A particle in a polyomino of 16 squares with two partitions

· · · A · ·
· B C D E ·
F G H I J K
L M N O P ·

A to P are unit squares. Walls of zero thickness stand between D and E and between F and L. Bound the lowest eigenvalue λ of the continuum −∇² in the lettered region, with ψ = 0 on its walls. How much does λ rise when one square is removed?

Bounds, including those on each rise, are rounded outwards (lower ones down, upper ones up). Gaps and rises come from the printed bounds.

Enlarging the region lowers λ, so the enclosing 6×4 box gives λ ≥ π²(1/36 + 1/16) ≥ 0.8910. Rounding it into a disc of the same area 16 also lowers it (Faber–Krahn), so λ ≥ 2.4048²π/16 ≥ 1.135. Along a wall-to-wall chord of length ℓ, the kinetic energy is at least π²/ℓ² per unit probability. Summed over the axis-parallel chords through a point, 1/ℓ² is 1/36 + 1/16 = 13/144 in I; 1/25 + 1/16 = 41/400 in O; 1/36 + 1/9 = 5/36 in G, H and J; 1/25 + 1/9 = 34/225 in M, N and P; 1/16 + 1/9 = 25/144 in D; 1/9 + 1/9 = 2/9 in B and C; and no less in A, E, F, K and L. So λ ≥ 13π²/144 ≥ 0.8910.

The inscribed 3×3 rectangle BCDGHIMNO gives λ ≤ 2π²/9 ≤ 2.194. A better trial state mixes the normalized ground states of two rectangles, each extended by zero: u₁ on BCDGHIMNO (3×3, level 2.194) and u₂ on GHIJMNOP (4×2, level 3.085). Where they overlap, (∫uᵢuⱼ, ∫∇uᵢ·∇uⱼ) is (0.722, 1.24) for u₁u₂. These are rounded to the safe side, and ψ = 10u₁ + 3u₂ has ∫ψ² ≥ 152.32 and ∫|∇ψ|² ≤ 321.565, so λ ≤ 2.112.

Hersch's method gives each shared edge its own number p, and adds p∫ψ² over that edge to the energy on one side and −p∫ψ² on the other, which changes nothing in total. Each square then separates into intervals with these Robin coefficients at their ends (∞ at walls), and λ is at least the lowest square's level. The table gives each interval's two coefficients and its ground state, with rounded constants and coordinates measured within the square, and adds up the exact levels, each rounded down.

square | x ends: ground state | y ends: ground state | level ≥
A | (∞, ∞): sin(πx) | (−2.87, ∞): sinh(2.85(1−y)) | 9.869 − 8.128 = 1.741
B | (∞, −0.53): sin(1.13x) | (−0.85, ∞): sin(0.661(1−y)) | 1.284 + 0.436 = 1.720
C | (0.53, 0.07): cos(0.726x − 0.63) | (−0.56, ∞): sin(1.10(1−y)) | 0.527 + 1.209 = 1.736
D | (−0.07, ∞): sin(1.52(1−x)) | (−0.99, 2.87): sinh(0.774(1−y) + 0.28) | 2.325 − 0.600 = 1.725
E | (∞, ∞): sin(πx) | (−2.87, ∞): sinh(2.85(1−y)) | 9.869 − 8.128 = 1.741
F | (∞, −2.87): sinh(2.85x) | (∞, ∞): sin(πy) | −8.128 + 9.869 = 1.741
G | (2.87, −0.53): sin(0.674x + 0.23) | (0.59, 0.85): cos(1.13y − 0.48) | 0.453 + 1.271 = 1.724
H | (0.53, 0.23): cos(0.835x − 0.57) | (0.56, 0.56): cos(1.01y − 0.51) | 0.696 + 1.022 = 1.718
I | (−0.23, 0.96): sin(0.638(1−x) + 0.59) | (0.53, 0.99): cos(1.15y − 0.43) | 0.407 + 1.312 = 1.719
J | (−0.96, 2.87): sinh(0.723(1−x) + 0.26) | (0.65, 2.87): sin(1.50(1−y) + 0.48) | −0.524 + 2.246 = 1.722
K | (−2.87, ∞): sinh(2.85(1−x)) | (∞, ∞): sin(πy) | −8.128 + 9.869 = 1.741
L | (∞, −2.87): sinh(2.85x) | (∞, ∞): sin(πy) | −8.128 + 9.869 = 1.741
M | (2.87, −0.46): sin(0.770x + 0.26) | (∞, −0.59): sin(1.06y) | 0.593 + 1.133 = 1.726
N | (0.46, 0.12): cos(0.727x − 0.56) | (∞, −0.56): sin(1.10y) | 0.529 + 1.209 = 1.738
O | (−0.12, 0.74): cos(0.662x + 0.18) | (∞, −0.53): sin(1.13y) | 0.437 + 1.284 = 1.721
P | (−0.74, ∞): sin(0.861(1−x)) | (∞, −0.65): sin(0.990y) | 0.740 + 0.979 = 1.719

Hence λ ≥ 1.718, set by H. Subdividing tightens this. Each row below uses the optimal p on its grid for the lower bound, and Rayleigh–Ritz with piecewise biquadratic functions for the upper one. Graded parts grow as 1:3:5:… from both ends.

parts per side | numbers p | functions | lower | upper | gap/upper | time
1 | 20 | 41 | 1.724 | 1.859 | 7.3% | 8 ms
2 equal | 104 | 209 | 1.749 | 1.838 | 4.8% | 20 ms
4 equal | 464 | 929 | 1.779 | 1.828 | 2.7% | 50 ms
8 equal | 1952 | 3905 | 1.798 | 1.823 | 1.4% | 0.2 s
8 graded | 1952 | 3905 | 1.808 | 1.820 | 0.66% | 0.3 s
16 graded | 8000 | 16001 | 1.8149 | 1.8183 | 0.19% | 1.0 s

The certificate's 1.718 closes 85% of the gap between Faber–Krahn's 1.135 and the upper bound 1.8183.

Removing a square can only raise λ. The same method encloses the new level, here for seven of the squares, favouring the well-occupied ones, beside the (uncertified) probability that each held before. Rises are measured from [1.8149, 1.8183].

removed | probability | lower | upper | rise
G, which cuts off F | 10% | 2.495 | 2.507 | 37% to 39%
H | 29% | 3.917 | 3.940 | 115% to 118%
I | 18% | 3.038 | 3.051 | 67% to 69%
J, which cuts off E and K | 2.8% | 2.036 | 2.040 | 11% to 13%
M, which cuts off L | 3.5% | 2.198 | 2.208 | 20% to 22%
N | 10% | 2.909 | 2.926 | 59% to 62%
O | 7.4% | 2.475 | 2.485 | 36% to 37%